Lehmann's and Ritz's bounds from two functions for a Hulthén potential with exponential terms

A particle in three dimensions has H = −∇² + V with V = −10/(e^r − 1) − 4e^(−r) (ħ²/2m = 1). E₀ < E₁ < … are its levels among s states. Enclose E₀ and E₁ with 2 × 2 matrices.

Bounds, including those on roots, are rounded outwards (lower ones down, upper ones up). Percentage gaps come from the rounded numbers as printed.

On u = rψ, with u(0) = 0, H acts as −u″ + Vu. Put z = 1 − e^(−r) ∈ (0, 1), so that z′ = 1 − z and V = −10/z + 6 + 4z.

Let E₂ mean the edge of the continuum if there is no third level. The Hulthén potential V₀ = −13/z has levels eₙ = −(13 + (n + 1)²)²/(2n + 2)² while (n + 1)² < 13, and a continuum from −13. Since
  z(V − V₀ − 90/7) = 3 − 48z/7 + 4z² = 4(z − 6/7)² + 3/49 ≥ 0
min–max gives E₂ ≥ −121/9 + 90/7 = −37/63 > −2/3.

Put K = H + 2/3, and take χ₁ = φ = z e^(−2r) and χ₂ = zφ. Then Kχ₁ = (−5/z − 7/3 + 4z)φ and Kχ₂ = (−2/z + 4 − 28z/3 + 4z²)φ. Averaging over the normalized φ², ⟨zⁿ⁺¹⟩/⟨zⁿ⟩ = (n + 3)/(n + 7), so ⟨1/z²⟩ = 15, ⟨1/z⟩ = 3, ⟨z⟩ = 3/7, ⟨z²⟩ = 3/14, ⟨z³⟩ = 5/42 and ⟨z⁴⟩ = 1/14. Then
  A₁₁ = (χ₁, Kχ₁) = ⟨−5/z − 7/3 + 4z⟩ = −15 − 7/3 + 12/7 = −328/21
  A₁₂ = (χ₁, Kχ₂) = ⟨−2/z + 4 − 28z/3 + 4z²⟩ = −6 + 4 − 4 + 6/7 = −36/7
  A₂₂ = (χ₂, Kχ₂) = ⟨−2 + 4z − 28z²/3 + 4z³⟩ = −2 + 12/7 − 2 + 10/21 = −38/21
  B₁₁ = (Kχ₁, Kχ₁) = ⟨25/z² + 70/(3z) − 311/9 − 56z/3 + 16z²⟩ = 375 + 70 − 311/9 − 8 + 24/7 = 25570/63
  B₁₂ = (Kχ₁, Kχ₂) = ⟨10/z² − 46/(3z) + 88/3 + 160z/9 − 140z²/3 + 16z³⟩ = 150 − 46 + 88/3 + 160/21 − 10 + 40/21 = 930/7
  B₂₂ = (Kχ₂, Kχ₂) = ⟨4/z² − 16/z + 160/3 − 272z/3 + 1072z²/9 − 224z³/3 + 16z⁴⟩ = 60 − 48 + 160/3 − 272/7 + 536/21 − 80/9 + 8/7 = 2788/63
and the overlaps are S = [[1, 3/7], [3/7, 3/14]]. A is negative definite, with determinant 800/441.

Write E = −2/3 − s. Ritz's det(A + sS) = 0 is 27s² − 660s + 1600 = 0, with roots of at least 21.71 and 2.72. Lehmann's det(B + sA) = 0 is 1800s² − 58653s + 308065 = 0, with roots of at most 26.01 and 6.59. The latter is Ritz's method for 1/K on the vectors Kχ, and gives lower bounds on E₀ and E₁, since K has no third negative level.

So −26.68 ≤ E₀ ≤ −22.37 and −7.26 ≤ E₁ ≤ −3.38, gaps of 22% and 20% of the numerical spacing. The uncertified numerical values are −23.258 and −3.573.